Temple's bound with a proved gap for a 16-site piece of the square lattice in the Hubbard model

The sites, with one orbital each, lie on a square grid:

 1   2   3   4
 5   6   7
 8   9  10  11
        12  13  14
            15  16

The 21 nearest-neighbour bonds are 1–2–3–4, 5–6–7, 8–9–10–11, 12–13–14, 15–16, 1–5, 2–6, 3–7, 5–8, 6–9, 7–10, 10–12, 11–13, 13–15 and 14–16. The Hamiltonian is H = −t Σ hᵢⱼ + Σ εᵢnᵢ + U Σ nᵢ↑nᵢ↓, where hᵢⱼ = Σσ (c†ᵢσ cⱼσ + h.c.) hops along a bond. Here t = 1 and U = 2, so energies are in units of t. The site energy εᵢ is −1 on site 7, and 0 elsewhere.

With four electrons and total spin 1, this finite lattice model has 7,140 multiplets, with energies E₀ ≤ E₁ ≤ …. We bound E₀ from both sides, using only products of the Hamiltonian with vectors.

Bounds are rounded outwards: lower ones (including Temple's ρ) down, and upper ones (the mean energies) up. Differences and percentages come from the printed numbers.

Temple's inequality says that a state with mean energy m and variance σ² gives E₀ ≥ m − σ²/(ρ − m), provided that m < ρ ≤ E₁. It follows from ⟨(H − E₀)(H − ρ)⟩ ≥ 0. A Ritz value for E₁ is an upper bound, so it can't serve as ρ. But the repulsion is positive, so no level Eⱼ falls as U grows, and at U = 0 all are known. The one-electron levels are −3.1276, −2.4216, −1.7876, −1.6578, −0.9832, −0.6020, −0.2116, 0 (three times), 0.4716, 0.8651, 1.5154, 1.6692, 2.4150 and 2.8550. Listing their occupations from the lowest up, the free triplets begin:

level | occupations | energy
E₀ | 211 | −10.4644
E₁ | 2101 | −10.3346
E₂ | 121 | −9.7584
E₃ | 2011 | −9.7006
E₄ | 21001 | −9.6600
E₅ | 1201 | −9.6286

The free E₁ gives ρ = −10.335, but at U = 2 the best trial state has m = −10.083403, which is above it. So start from E₂ ≥ −9.759 and raise U in steps, with the start and the steps planned from the numerical low spectrum up to the final U. Eⱼ ≥ x means that at most j levels lie below x, so finding i of them in a window under x leaves at most j − i below the window, there and at all larger U. Residuals verify each value to 10⁻⁴ (<0.01 s in all, without the planning).

U | known | eigenvalues found below that | conclusion
2 | E₂ ≥ −9.759 | −9.9908 | E₁ ≥ −9.991

So ρ = −9.991 is valid at U = 2. The trial states are Lanczos vectors grown from the free ground triplet, which has Σ⟨nᵢ↑nᵢ↓⟩ = 2×0.0046 + 2×0.0103 + 0.0118 + 2×0.0002 + 0.0184 + 0.0431 + 0.1109 + 0.0314 + 2×0.0032 + 0.0059 + 2×0.0005 = 0.2591, and so m ≈ −10.4644 + 2×0.2591. The tridiagonal matrix begins with −9.95, −2.80, −2.92, −3.34, −3.15 on its diagonal and 0.88, 2.84, 3.07, 3.02 beside it. Lehmann's bound is Temple's for the vector of the same Krylov space that makes it highest. Widths are shares of the 0.137 that m gains in all.

Lanczos steps | m ≥ E₀ | σ² | ρ − m | Temple | width | Lehmann | width
0 | −9.946 | 0.768 | −0.045 | no bound | – | no bound | –
1 | −10.052 | 0.116 | 0.061 | −11.96 | 1393% | −11.76 | 1247%
2 | −10.071 | 0.0296 | 0.080 | −10.45 | 277% | −10.36 | 211%
3 | −10.0768 | 0.00997 | 0.0858 | −10.20 | 90% | −10.158 | 59%
4 | −10.078 | 0.00383 | 0.087 | −10.123 | 33% | −10.107 | 21%
6 | −10.0803 | 0.00196 | 0.0893 | −10.103 | 17% | −10.0889 | 6.3%
8 | −10.0810 | 0.00120 | 0.0900 | −10.095 | 10% | −10.0848 | 2.8%
10 | −10.0815 | 0.00143 | 0.0905 | −10.098 | 12% | −10.0838 | 1.7%
12 | −10.0822 | 0.00196 | 0.0912 | −10.104 | 16% | −10.0835 | 0.95%
15 | −10.08316 | 0.000947 | 0.09216 | −10.094 | 7.9% | −10.08342 | 0.19%
20 | −10.083403 | 0.0000174 | 0.092403 | −10.08360 | 0.14% | −10.083413 | 0.0073%

Taking E₀ ≈ −10.083403, after three steps the upper bound is off by 0.0066 and Temple's by 0.12. The inequality allows the admixed states to sit at ρ, 0.0924 above E₀, while their typical excitation energy σ²/(m − E₀) is 0.00997/0.0066 ≈ 1.5. Temple's last bound is −10.08360, and Lehmann's best gives −10.083413 ≤ E₀ ≤ −10.083403. This triplet is nondegenerate, with the next at least 0.092403 higher.